He⁺ in a spherical cavity with a screening cloud: Temple and Lehmann bounds

In atomic units, H = −½∇² − 2/r + 3 − 4r² acts in the 3D continuum region r < 0.5, with ψ = 0 at r = 0.5. The terms after the first two are the potential of a uniform cloud of charge −1 that fills the ball. Enclose E, the lowest level with ℓ = 1. Levels are counted within that sector.

Bounds, including intermediate ones, are rounded outwards (lower ones down, upper ones up). Gaps and percentages come from the printed numbers.

If E < ρ ≤ E₂, the second level, then (H − E)(H − ρ) ≥ 0. That gives Temple's E ≥ ⟨H⟩ − variance/(ρ − ⟨H⟩) whenever ⟨H⟩ < ρ. The terms 3 − 4r² are at least 2. Removing the wall at r = 0.5 lowers every level, to the Coulomb level n = 1 + 2 = 3, so E₂ ≥ −2²/(2·3²) + 2 ≥ 1.777. A share 0.065 of the kinetic energy holds −2/r above its level n = 2, −0.5/0.065. The other 0.935 sees the empty cavity, whose second level exceeds 119.3, so E₂ ≥ 0.935·119.3 − 0.5/0.065 + 2 ≥ 105.8. The tangent 2/r ≤ (11/32)/r² + 32/11 turns the empty cavity's Bessel order 3/2 into 5/4. That function's second positive zero exceeds 7.372, so E₂ ≥ 7.372²/0.5 − 32/11 + 2 ≥ 107.7. Rounding down, take ρ = 107.

Put r = ½x and write the radial function as r f(x). On 0 < x < 1,
  Hf = [−2x f″ − 8f′ − (4 − 3x + x³)f]/x.
The measure is x⁴ dx, and f needs f(1) = 0. The first three basis functions are
  f₁ = 1 − x,  Hf₁ = 4/x + 7 − 3x − x² + x³
  f₂ = x − x²,  Hf₂ = −8/x + 16 + 7x − 3x² − x³ + x⁴
  f₃ = x² − x³,  Hf₃ = −20 + 32x + 7x² − 3x³ − x⁴ + x⁵
i, j | ⟨fᵢ, fⱼ⟩ | ⟨fᵢ, Hfⱼ⟩ | ⟨Hfᵢ, Hfⱼ⟩
1, 1 | 1/105 | 451/1260 | 126569/6930
1, 2 | 1/168 | 307/1260 | 67843/3960
2, 2 | 1/252 | 2711/13860 | 405281/20020
1, 3 | 1/252 | 2447/13860 | 3005173/180180
2, 3 | 1/360 | 4369/27720 | 7783651/360360
3, 3 | 1/495 | 1231/9009 | 1102586/45045

Alone, f₁ has ⟨H⟩ = 451/12 ≈ 37.58 and variance 505.2. Subtracting 505.2/69.42 ≈ 7.28 gives E ≥ 30.30.
The 2×2 secular equation 165ε² − 26728ε + 743688 = 0 has roots 35.686 and 126.31 (rounded up), so E ≤ 35.686. Lehmann's vector, which maximizes the Temple bound, is near
  f = 3f₁ − 2f₂ = 3 − 5x + 2x²,
  Hf = 28/x − 11 − 23x + 3x² + 5x³ − 2x⁴,
with ⟨H⟩ = 14969/418 ≈ 35.8110 and variance 36.12. Subtracting 36.12/71.19 ≈ 0.5074 gives E ≥ 35.303.
The 3×3 secular equation ε³ − 430.801ε² + 46352.2ε − 1.14805e6 ≈ 0 has roots 35.538, 115.46 and 279.81 (rounded up), so E ≤ 35.538. Lehmann's vector is near
  f = 7f₁ + 3f₂ − 6f₃ = 7 − 4x − 9x² + 6x³,
  Hf = 4/x + 217 − 192x − 58x² + 22x³ + 9x⁴ − 6x⁵,
with ⟨H⟩ = 1256518/35295 ≈ 35.60045 and variance 6.963. Subtracting 6.963/71.40 ≈ 0.09752 gives E ≥ 35.5029.

More polynomials close the gap, which is given relative to Δ = E₂ − E ≈ 77.0:
functions | Ritz upper | Temple with Ritz's vector | Lehmann lower | gap/Δ | seconds
1 | 37.6 | 30.3 | 30.3 | 0.095 | 0.001
2 | 35.69 | 35.09 | 35.30 | 0.0051 | 0.002
3 | 35.538 | 35.432 | 35.504 | 4.4e-4 | 0.003
4 | 35.5289 | 35.5264 | 35.5277 | 1.6e-5 | 0.004
6 | 35.52866653 | 35.52866488 | 35.52866567 | 1.1e-8 | 0.006

The lower bound that each floor gives, with three functions (the last is min Hψ/ψ for a polynomial with one node):
floor | ρ | Lehmann
free atom | 1.777 | no bound
shared kinetic energy | 105.8 | 35.5030
inverse-square tangent | 107.7 | 35.5060
local energy | 112.5 | 35.5148
At ρ = 107, raising the lower bound from 35.504 to 35.52866567 closes 73% of the 3-function gap.

Local-energy bounds on the same level with ∂ψ/∂r = −σψ at r = 0.5:
σ | lower | upper
0 | 5.717 | 5.718
2 | 11.882 | 11.883
20 | 28.815 | 28.816
∞ (ψ = 0) | 35.528 | 35.529